Ground-state phase diagram of the 4-state Potts model on the three-layer fcc(100) film

The infinite three-layer fcc(100) film consists of the integer points (x, y, z) with x + y + z even and z = 0, 2 (type A) or 1 (type B), with metric R² = x² + y² + z². Each site has one of 4 colours s, and H = Σ J δ(sᵢ, sⱼ), counting each pair once, with couplings labelled by symmetry class.

class | R² | example | pairs per site
1 | 2 | (0,0,0) to (1,0,1), A–B | 8/3
1′ | 2 | (0,0,0) to (1,1,0), A–A | 4/3
1″ | 2 | (1,0,1) to (0,1,1), B–B | 2/3

Bound the ground-state energy per site, E₀, for all real J₁, J₁′ and J₁″.

With spatial averages P = ⟨δ(sᵢ, sⱼ)⟩, the energy per site is E = (8/3)J₁P₁ + (4/3)J₁′P₁′ + (2/3)J₁″P₁″. An inequality that holds in every state of a small cluster can be averaged over all the cluster's symmetry images. That makes it a linear constraint on these moments in any configuration, periodic or not. Below, a, b, c, … are the values on a cluster's sites, in order, and brackets give the classes of their pairs.

On the equilateral triangle a (0,0,0), b (1,0,1), c (0,1,1) [ab, ac in class 1; bc in 1″], weights −1, 1, 1 give ⟨Σ N²⟩ = 3 − 4P₁ + 2P₁″ ≥ 1, or L₁ = 1 − 2P₁ + P₁″ ≥ 0. Here N is the total weight of the sites of one colour, and 4 integers with a given sum have the least Σ N² when as equal as possible.
On the equilateral triangle a (0,0,0), b (1,1,0), c (1,0,1) [ac, bc in 1; ab in 1′], weights 1, 1, −1 give ⟨Σ N²⟩ = 3 − 4P₁ + 2P₁′ ≥ 1, or L₂ = 1 − 2P₁ + P₁′ ≥ 0.

These, with the obvious P₁ ≥ 0, P₁′ ≥ 0, 1 − P₁′ ≥ 0, P₁″ ≥ 0 and 1 − P₁″ ≥ 0, enclose a polytope with 8 vertices. As E is linear, its least value at a vertex bounds E₀ from below.

vertex | k with Lₖ = 0 | P₁ | P₁′ | P₁″ | E
I | 1, 2 | 1 | 1 | 1 | (8J₁ + 4J₁′ + 2J₁″)/3
II | – | 0 | 1 | 1 | (4J₁′ + 2J₁″)/3
III | 1 | 1/2 | 1 | 0 | (4J₁ + 4J₁′)/3
IV | 2 | 1/2 | 0 | 1 | (4J₁ + 2J₁″)/3
V | 1, 2 | 1/2 | 0 | 0 | 4J₁/3
VI | – | 0 | 1 | 0 | 4J₁′/3
VII | – | 0 | 0 | 1 | 2J₁″/3
VIII | – | 0 | 0 | 0 | 0

Periodic structures realize these:
I: colour 1 everywhere.
II: colour 1 at (0,1,1); colour 2 at (0,0,2); otherwise colour 3, with periods (1,1,0), (1,−1,0) (3-site cell).
III: colour 1 at (0,0,0), (1,1,0), (1,0,1); otherwise colour 2, with periods (2,0,0), (0,2,0) (6-site cell).
IV: colour 1 at (1,1,2); colour 2 at (0,0,0); otherwise colour 3, with periods (2,0,0), (0,2,0) (6-site cell).
V: colour 1 where 2x + z ≡ 0, 1 mod 4; otherwise colour 2 (6-site cell).
VI: colour 1 at (1,0,1); colour 2 at (0,1,1); colour 3 at (0,0,0), (1,1,0); otherwise colour 4, with periods (2,0,0), (0,2,0) (6-site cell).
VII: colour 1 at (0,0,2); colour 2 at (0,0,0); colour 3 at (1,1,0), (1,1,2); otherwise colour 4, with periods (2,0,0), (0,2,0) (6-site cell).
VIII: colour 1 where 2x + z ≡ 1 mod 4; colour 2 for 3; colour 3 for 0; otherwise colour 4 (6-site cell).

As all 8 are realized, the bound is always exact. A realized vertex is a ground state wherever no adjacent vertex (in brackets) is lower, for example:
II: J₁ ≥ 0 (I), J₁″ ≤ 0 (VI), J₁′ ≤ 0 (VII).
III: 2J₁ + J₁″ ≥ 0 (I), J₁′ ≤ 0 (V), J₁ ≤ 0 (VI).
IV: J₁ + J₁′ ≥ 0 (I), J₁″ ≤ 0 (V), J₁ ≤ 0 (VII).
V: 2J₁ + 2J₁′ + J₁″ ≥ 0 (I), J₁′ ≥ 0 (III), J₁″ ≥ 0 (IV), J₁ ≤ 0 (VIII).
VI: J₁″ ≥ 0 (II), J₁ ≥ 0 (III), J₁′ ≤ 0 (VIII).
VII: J₁′ ≥ 0 (II), J₁ ≥ 0 (IV), J₁″ ≤ 0 (VIII).
VIII: J₁ ≥ 0 (V), J₁′ ≥ 0 (VI), J₁″ ≥ 0 (VII).

The last table starts from the box in which each moment has its own range, and admits the Lₖ by cluster size. It counts the region's vertices and those that a structure realizes. The searches whose results were kept took under 0.01 s, with candidate clusters and inequalities already listed.

inequalities | vertices | realized | relative volume
none | 8 | 5 | 1.50
up to 3 sites | 8 | 8 | 1.00